Rydberg blockade on a 20-site patch of the maple-leaf lattice, at detuning Δ = 2

20 atoms sit on a triangular grid of spacing 1 (dots are empty):
 .   .   1   2   .
   .   .   3   4   5
 6   7   8   9   .
   .  10  11   .   .
 .   .  12  13  14
   .  15  16  17   .
 .  18  19   .  20
A radius of 1.3 blockades 34 pairs. No such pair may be doubly excited. In units of half the Rabi frequency, H = −Σ σˣᵢ − Δk on the allowed configurations, where k counts excited atoms and Δ = 2. Bound the lowest energy E₀.

Bounds, including those on Hψ/ψ, ⟨k⟩ and the cliques' levels, are rounded outwards (lower ones down, upper ones up). Widths come from the printed bounds.

Keeping the blockade only inside the cliques {1,2,3}, {4,5}, {6}, {7,8,10}, {9,11}, {12,15,16}, {13,14,17}, {18,19}, {20} enlarges the space, which can only lower the energy. Each clique is then a superatom whose drive grows as √size, with lowest level −(2 + √(4 + 4×3))/2 = −3, −(2 + √(4 + 4×2))/2 > −2.733 and −(2 + √(4 + 4×1))/2 > −2.415, so E₀ ≥ −4×3 − 3×2.733 − 2×2.415 = −25.029.

Off-diagonal elements are ≤ 0, so E₀ ≥ min Hψ/ψ for any ψ > 0 (Barta). The N(k) configurations with k excitations leave at most F(k) atoms free to be excited. Take ψ = 1.18ᵏ. Then Hψ/ψ (last column) is lowest for an excited set that leaves the most free:
k | N | such a set | its free atoms | F | −k/1.18 − 2k − 1.18F ≥
0 | 1 | {} | {1…20} | 20 | −23.6
1 | 20 | {5} | {1,2,3,6…20} | 18 | −24.09
2 | 156 | {5,6} | {1,2,3,8…20} | 16 | −24.58
3 | 615 | {5,6,20} | {1,2,3,8…16,18,19} | 14 | −25.07
4 | 1333 | {5,6,14,20} | {1,2,3,8…12,15,16,18,19} | 12 | −25.55
5 | 1620 | {1,5,6,14,20} | {8…12,15,16,18,19} | 9 | −24.86
6 | 1082 | {5,6,14,16,18,20} | {1,2,3,8,9,10,11} | 7 | −25.35
7 | 371 | {1,5,6,9,10,14,20} | {15,16,18,19} | 4 | −24.66
8 | 56 | {5,6,9,10,14,16,18,20} | {1,2} | 2 | −25.14
9 | 2 | {1,5,6,9,10,14,16,18,20} | {} | 0 | −25.63
So this ψ gives E₀ ≥ −25.63. From above, ψ = 2.2ᵏ weights the rows by N×4.84ᵏ, mostly k = 4 (1.18%), k = 5 (6.95%), k = 6 (22.48%), k = 7 (37.30%), k = 8 (27.25%) and k = 9 (4.71%). The unrounded weights give ⟨k⟩ ≥ 6.962, so E₀ ≤ −(2 + 2/2.2)⟨k⟩ ≤ −20.25.

Now let ψ be any function of k. Barta gives E₀ ≥ −25.06 if every ratio r(k) = ψ(k+1)/ψ(k) has F(k)r(k) ≤ 25.06 − 2k − k/r(k−1). Rounding each down:
  r(0) = 25.06/20 → 1.253
  r(1) = (25.06 − 2 − 1/1.253)/18 → 1.236
  r(2) = (25.06 − 4 − 2/1.236)/16 → 1.215
  r(3) = (25.06 − 6 − 3/1.215)/14 → 1.185
  r(4) = (25.06 − 8 − 4/1.185)/12 → 1.14
  r(5) = (25.06 − 10 − 5/1.14)/9 → 1.186
  r(6) = (25.06 − 12 − 6/1.186)/7 → 1.142
  r(7) = (25.06 − 14 − 7/1.142)/4 → 1.232
  r(8) = (25.06 − 16 − 8/1.232)/2 → 1.283
and finally 25.06 − 18 − 9/1.283 ≈ 0.045 ≥ 0. This is a tridiagonal eigenproblem with squared off-diagonals (k+1)F(k) = 20, 36, 48, 56, 60, 54, 49, 32, 18. Rayleigh's upper bound replaces F(k) by its mean (k+1)N(k+1)/N(k), giving 20, 2²×156/20 ≈ 31.2, 3²×615/156 ≈ 35.5, 4²×1333/615 ≈ 34.7, 5²×1620/1333 ≈ 30.4, 6²×1082/1620 ≈ 24.0, 7²×371/1082 ≈ 16.8, 8²×56/371 ≈ 9.66, 9²×2/56 ≈ 2.89.

Barta's and Rayleigh's bounds, each optimized separately, with parameters counted after symmetry and widths relative to the 4.1331 that driving provably gains below −18:
  ψ(k), from the two tridiagonal eigenvalues (9 parameters): [−25.0537, −20.3839], 113%
  a factor per excited atom (20 parameters, 0.1 s): [−23.3298, −22.1242], 29%
  × a function of k (28 parameters, 0.1 s): [−22.8702, −22.1253], 18%
  × a factor per free atom (42 parameters, 1 s): [−22.2112, −22.1325], 1.9%
  × pair factors at distance 2 in the blockade graph (79 parameters, 13 s): [−22.1666, −22.1327], 0.82%
  eigenvector (all 5256 configurations): [−22.1332, −22.1331]

Eigenvectors also give E₀ ≥ −20.3024 at Δ = 1.75 and −24.0321 at 2.25. By concavity in Δ, the ground state's ⟨k⟩ lies between 4(22.1331 − 20.3024) = 7.3228 and 4(24.0321 − 22.1331) = 7.596.